Spin conditions in density-matrix bounds: 1H-tetrazole (CH₂N₄) with N4–H2 at 1.7 Å, (6e, 6o)

The model geometry is planar Cs, with these bond lengths in Å: C–N1 1.30; C–N4 1.35; N1–N2 1.33; N2–N3 1.26; N3–N4 1.34; C–H1 1.07; N4–H2 1.01. Angles: N1–C–N4 108°, N3–N4–C 107°, H1–C–N4 125°, H2–N4–C 131°. From there N4–H2 is set to 1.7 Å, the pieces moving rigidly. H is the Coulomb Hamiltonian of 6 electrons in the 6 natural orbitals of a CASSCF/6-31G solution, averaged equally over ³A′ and ¹A′, with 15 inner orbitals (13 a′, 2 a″) kept full. This finite model is defined by its integrals in double precision, and its lower bounds say nothing about the continuum.

Orbitals (Cs labels; main atomic weights):
1 (a′): σ(N3–N4); N3 2p 45%, N4 2p 38%
2 (a″): π(N2–N3); N3 2p 54%, N2 2p 36%
3 (a′): σ(N4–H2); N4 2p 47%, H2 1s 38%
4 (a′): σ*(N4–H2); H2 1s 61%, N4 2p 25%
5 (a″): π*(N2–N3, N3–N4); N3 2p 42%, N2 2p 38%
6 (a′): σ*(N3–N4); N3 2p 41%, N4 2p 33%

The determinant Φ with occupations |221100⟩ and unpaired spins up lies at −256.3326 hartree. E is H's lowest triplet eigenvalue, in millihartree (mEh) from there, and −E will be called the correlation energy. How much does each way of imposing the spin tighten the lower bound, and can the bounds order the triplet and the singlet of this H?

Energy bounds are rounded outwards (lower ones down, upper ones up), unless marked ≈. The gaps and percentages that follow come from the printed numbers.

⟨H⟩ is linear in the one- and two-electron density matrices (the moments), so its minimum under conditions that every state obeys is a lower bound, here certified in interval arithmetic. The minimizing moments are called the optimum. With annihilators a, occupations n = a†a and their total N, ⟨B†B⟩ ≥ 0 for any linear combination B of monomials aa (D), a†a† (Q) or a†a (G). For aaa (T1) or a†aa (T2), the three-electron terms cancel in ⟨B†B + BB†⟩ ≥ 0. T2′ is ⟨B†B + CC†⟩ ≥ 0, where C is of type a†aa and B adds single annihilators to it.

Full CI (93 ³A′ functions) gives a state Ψ with the leading weights |221100⟩ 0.955, |201120⟩ 0.031, |021102⟩ 0.0077, |111111⟩ 0.0033, |121101⟩ 0.00044, |001122⟩ 0.00035 and occupations 1.978, 1.932, 1.000, 1.000, 0.067, 0.022. Ψ proves E ≤ −55.959 and is numerically exact, so a lower bound's gap to that is its own slack. The lowest singlet (¹A′, led by |222000⟩ 0.890, |220200⟩ 0.065) is at most −197.525, the lowest quintet (⁵A′, led by |211110⟩ 0.988, |011112⟩ 0.0084) is at most 204.9 and the lowest septet (⁷A′, led by |111111⟩ 1.00) is at most 974.0.

With only ⟨X(N − 6)⟩ = 0, for X = 1 or a†a, every spin is admitted, so the singlet caps the bound at −197.525. ⟨X(S_z − 1)⟩ = 0 admits every S ≥ 1. ⟨S²⟩ = 2 on spin-averaged moments admits mixtures, such as 2/3 singlet and 1/3 quintet (2/3×0 + 1/3×6 = 2). Those trial states give 2/3×(−197.525) + 1/3×204.9 ≈ −63.4, which is below E and caps that bound. One can also fix ⟨S²⟩ together with any S_z of the triplet. In the top component, S_z = 1, which is Ψ's and has 4 ↑ and 2 ↓ electrons, ⟨S₋S₊⟩ = 2 − 1×2 = 0, so ⟨XS₊⟩ = 0 as well.

Lower bounds on E, with gaps over the correlation energy:
imposed | moments | DQG | DQG+T1 | DQG+T1+T2′ | seconds | ⟨S²⟩ at DQG
no spin | 204 | −201.7 (260%) | −199.0 (256%) | −197.7 (253%) | 0.1/0.2/1.1 | 0.00
S², averaged | 204 | −84.2 (50%) | −65.84 (18%) | −64.95 (16%) | 0.1/0.2/1 | 2.00
S_z = 1 alone | 500 | −57.893 (3.5%) | −56.245 (0.51%) | −56.009 (0.089%) | 0.5/0.9/4.8 | 2.00
S², S_z = 0 | 500 | −84.2 (50%) | −65.82 (18%) | −64.93 (16%) | 0.5/0.8/3.7 | 2.00
S², S_z = 1, S₊ | 500 | −57.881 (3.4%) | −56.244 (0.51%) | −56.008 (0.088%) | 0.3/0.6/4.1 | 2.00

The top component closes 93% of the averaged DQG gap. In a true triplet, the projection theorem gives that component's n↑, n↓ = n/2 ± 1/2 ⟨s·S⟩ for an orbital with occupation n and spin s. At the DQG optima (uncertified):
orbital | n↑, n↓ in Ψ | top component | averaged n | averaged ⟨s·S⟩ | implied n↑, n↓
1 | 0.990, 0.989 | 0.989, 0.988 | 1.958 | 0.035 | 0.997, 0.962
2 | 0.966, 0.966 | 0.965, 0.964 | 1.629 | 0.473 | 1.051, 0.578
3 | 0.999, 0.001 | 0.999, 0.002 | 1.611 | 0.492 | 1.052, 0.560
4 | 0.999, 0.000 | 0.999, 0.001 | 0.397 | 0.501 | 0.449, −0.052
5 | 0.034, 0.034 | 0.036, 0.035 | 0.364 | 0.465 | 0.415, −0.051
6 | 0.012, 0.010 | 0.012, 0.011 | 0.041 | 0.033 | 0.037, 0.004
No triplet has n₂↑ = 1.051, n₃↑ = 1.052, n₄↓ = −0.052 or n₅↓ = −0.051.

Even in the top component, the DQG optimum violates T1, for example on orbitals 1 [σ(N3–N4)], 2 [π(N2–N3)], 5 [π*(N2–N3, N3–N4)] and 6 [σ*(N3–N4)]. Take B₁ = a₆↑a₂↓a₁↓ and B₂ = a₅↓a₂↓a₂↑ (braces are anticommutators).
rounded mean of | Ψ | DQG
{B₁†, B₁} = n₁↓n₂↓n₆↑ + (1−n₁↓)(1−n₂↓)(1−n₆↑) = 1 − n₁↓ − n₂↓ − n₆↑ + n₁↓n₂↓ + n₁↓n₆↑ + n₂↓n₆↑ | 0.0010 | 0.0001
{B₂†, B₂} = n₂↑n₂↓n₅↓ + (1−n₂↑)(1−n₂↓)(1−n₅↓) | 0.0001 | 0.0000
{B₁†, B₂} = [n₂↓ + (1−n₂↓)]a†₁↓a†₆↑a₅↓a₂↑ = a†₁↓a†₆↑a₅↓a₂↑ | 0.0002 | 0.0013
In the last column B₂ has a mean square of about zero, which by Cauchy–Schwarz leaves no room for such a cross term. For B = B₁ − B₂, ⟨B†B + BB†⟩ = 0.0001 + 0.0000 − 2×0.0013 = −0.0025, against 0.0007 in Ψ. Alone, this 2×2 block gives E ≥ −57.834, closing 2.4% of the gap.

There too, the DQG optimum violates T2, for example on orbitals 1 [σ(N3–N4)], 2 [π(N2–N3)], 5 [π*(N2–N3, N3–N4)] and 6 [σ*(N3–N4)]. Take B₁ = a†₅↓a₆↓a₁↓ and B₂ = a†₆↑a₆↓a₂↑.
rounded mean of | Ψ | DQG
{B₁†, B₁} = n₁↓(1−n₅↓)n₆↓ + (1−n₁↓)n₅↓(1−n₆↓) = n₅↓ − n₁↓n₅↓ + n₁↓n₆↓ − n₅↓n₆↓ | 0.0005 | 0.0005
{B₂†, B₂} = n₂↑(1−n₆↑)n₆↓ + (1−n₂↑)n₆↑(1−n₆↓) | 0.0014 | 0.0002
{B₁†, B₂} = −[n₆↓ + (1−n₆↓)]a†₁↓a†₆↑a₅↓a₂↑ = −a†₁↓a†₆↑a₅↓a₂↑ | −0.0002 | −0.0013
In the last column the cross term's size exceeds the Cauchy–Schwarz limit √(0.0005×0.0002) = 0.0003. For B = B₁ + B₂, ⟨B†B + BB†⟩ = 0.0005 + 0.0002 − 2×0.0013 = −0.0019, against 0.0015 in Ψ. Alone, this 2×2 block gives E ≥ −57.856, closing 1.3% of the gap.

With averaged moments, the DQG optimum violates T1, for example on orbitals 2 [π(N2–N3)], 3 [σ(N4–H2)] and 5 [π*(N2–N3, N3–N4)]. Take B₁ = a₅↑a₃↑a₂↓ and B₂ = a₅↑a₃↓a₂↑.
rounded mean of | averaged Ψ | DQG
{B₁†, B₁} = n₂↓n₃↑n₅↑ + (1−n₂↓)(1−n₃↑)(1−n₅↑) = 1 − n₂↓ − n₃↑ − n₅↑ + n₂↓n₃↑ + n₂↓n₅↑ + n₃↑n₅↑ | 0.002 | 0.045
{B₂†, B₂} = n₂↑n₃↓n₅↑ + (1−n₂↑)(1−n₃↓)(1−n₅↑) | 0.000 | 0.029
{B₁†, B₂} = [n₅↑ + (1−n₅↑)]a†₂↓a†₃↑a₃↓a₂↑ = a†₂↓a†₃↑a₃↓a₂↑ | 0.000 | 0.061
In the last column the cross term's size exceeds the Cauchy–Schwarz limit √(0.045×0.029) = 0.036. For B = B₁ − B₂, ⟨B†B + BB†⟩ = 0.045 + 0.029 − 2×0.061 = −0.048, against 0.002 in the averaged Ψ.

The singlet is bounded with averaged moments and ⟨S²⟩ = 0. With the top component's bounds and the two trial energies, that encloses its height above the triplet.
conditions | singlet ≥ | at least | at most
DQG | −201.66 | −201.66 − (−55.959) = −145.701 | −197.525 − (−57.881) = −139.644
DQG+T1 | −198.730 | −198.730 − (−55.959) = −142.771 | −197.525 − (−56.244) = −141.281
DQG+T1+T2′ | −197.684 | −197.684 − (−55.959) = −141.725 | −197.525 − (−56.008) = −141.517
DQG proves that the singlet is the lower of the two in these orbitals, and the last rung pins the splitting to a width of 0.208, or 0.15% of the trial energies' difference.